An exciton in a square quantum well

An electron and a hole with m_h/m_e = 1 lie between hard walls at z = 0 and 0.125. With p their relative momentum in the plane and r their distance, H = ½p² − 0.25∂²/∂z_e² − 0.25∂²/∂z_h² − 1/r, in effective atomic units. In the continuum, enclose E, the lowest level with L_z = 0 that is even about the midplane, measured from 32π².

Bounds are rounded outwards (lower ones down, upper ones up), with the costs Δ rounded down, and θ and the lowest K up. Percentages come from the printed bounds, and the one after “at most” is rounded up.

With ρ the distance in the plane, 1/r ≤ 1/ρ gives the two-dimensional level n = 1/2, E ≥ −2.

Subband n is sin(nπz/0.125). The next six pairs of electron and hole subbands of even parity, (2, 2), (1, 3), (3, 1), (3, 3), (2, 4) and (4, 2), cost 3, 4, 4, 8, 9 and 9 times 32π² more than the lowest, or at least Δ = 947, 1263, 1263, 2526, 2842 and 2842. Hydrogen's ground state gives ⟨1/r⟩ ≤ √(2⟨K⟩) for the whole kinetic energy K. The ratio of that bound to K's excess over the threshold falls as K grows. So in the higher subbands it is greatest at their lowest K, about 1264, where it's √2528/947 ≤ θ = 0.054. So 0.946Δ is left after the attraction. Let V(ρ) be the elements of 1/r from the lowest subband, with V₁ the diagonal one. Keeping that subband alone, the planar well of depth V₁ bounds E from above. Completing a square with each higher subband's remaining cost gives the deeper well W = V₁ + ΣV²/(0.946Δ), which bounds it from below. The table shows three of the V. Its W sums five, unrounded, and charges the rest of the variance to the sixth Δ.
ρ | 1/ρ | V₁ | V to (2, 2) | V to (1, 3) | V to (3, 1) | variance of 1/r | W | 0.98/ρ + 0.05
0.005 | 200 | 64.1 | 26 | −13 | −13 | 2600 | 65.8 | 196
0.009 | 111 | 50.6 | 17 | −9.1 | −9.1 | 870 | 51.2 | 109
0.02 | 50.0 | 33.4 | 7.8 | −4.3 | −4.3 | 130 | 33.5 | 49.1
0.03 | 33.3 | 25.7 | 4.5 | −2.5 | −2.5 | 38 | 25.7 | 32.7
0.06 | 16.7 | 15.1 | 1.3 | −0.72 | −0.72 | 2.7 | 15.1 | 16.4
0.1 | 10.0 | 9.57 | 0.38 | −0.22 | −0.22 | 0.25 | 9.57 | 9.85
0.2 | 5.00 | 4.94 | 0.058 | −0.034 | −0.034 | 0.0058 | 4.94 | 4.95
0.4 | 2.50 | 2.49 | 0.0078 | −0.0045 | −0.0045 | 1.0e-4 | 2.49 | 2.50
0.7 | 1.43 | 1.43 | 0.0015 | −8.6e-4 | −8.6e-4 | 3.7e-6 | 1.43 | 1.45
1 | 1.00 | 0.999 | 5.1e-4 | −3.0e-4 | −3.0e-4 | 4.4e-7 | 0.999 | 1.03
The last column is proved to exceed W, so E ≥ −0.05 − 0.98²/(2·0.5²) ≥ −1.98. The mean squared separation along z is (1/64)·(1/6 − 1/π²) ≈ 0.001021, so far out V₁ ≈ 1/ρ − 5.11e-4/ρ³.

Fine staircases put V₁'s level between −1.71875 and −1.71660, so E ≤ −1.71660. All the V² add up to the variance of 1/r in the lowest subband, so W's sum can stop after a few terms, with the remainder charged to the next Δ:
terms | next Δ | lower | gap/binding | seconds
0 | 947 | −1.72148 | 0.28% | 0.7
1 | 1263 | −1.72099 | 0.26% | 0.7
2 | 1263 | −1.72099 | 0.26% | 0.8
3 | 2526 | −1.72042 | 0.22% | 0.8
5 | 2842 | −1.72037 | 0.22% | 0.7
So one subband misses at most 0.22% of the binding energy, which is taken at the upper bound. The staircases' own error is 57% of the last gap.

The one-subband state has ⟨ρ⟩ ≈ 0.561 and ⟨V₁⟩ ≈ 3.22, and ⟨V²⟩/Δ is 0.69/947 ≈ 7.3e-4 for (2, 2), 0.20/1263 ≈ 1.6e-4 for (1, 3), 0.20/1263 ≈ 1.6e-4 for (3, 1), 0.28/2526 ≈ 1.1e-4 for (3, 3) and 0.067/2842 ≈ 2.4e-5 for (2, 4) (uncertified).

Scaling the width, with each E measured from its own subband:
width | θ | lower | upper | gap/binding
0.0375 | 0.016 | −1.89550 | −1.89412 | 0.073%
0.075 | 0.032 | −1.81198 | −1.80968 | 0.13%
0.1 | 0.043 | −1.76387 | −1.76087 | 0.17%
0.125 | 0.054 | −1.72037 | −1.71660 | 0.22%
0.15 | 0.064 | −1.68065 | −1.67606 | 0.27%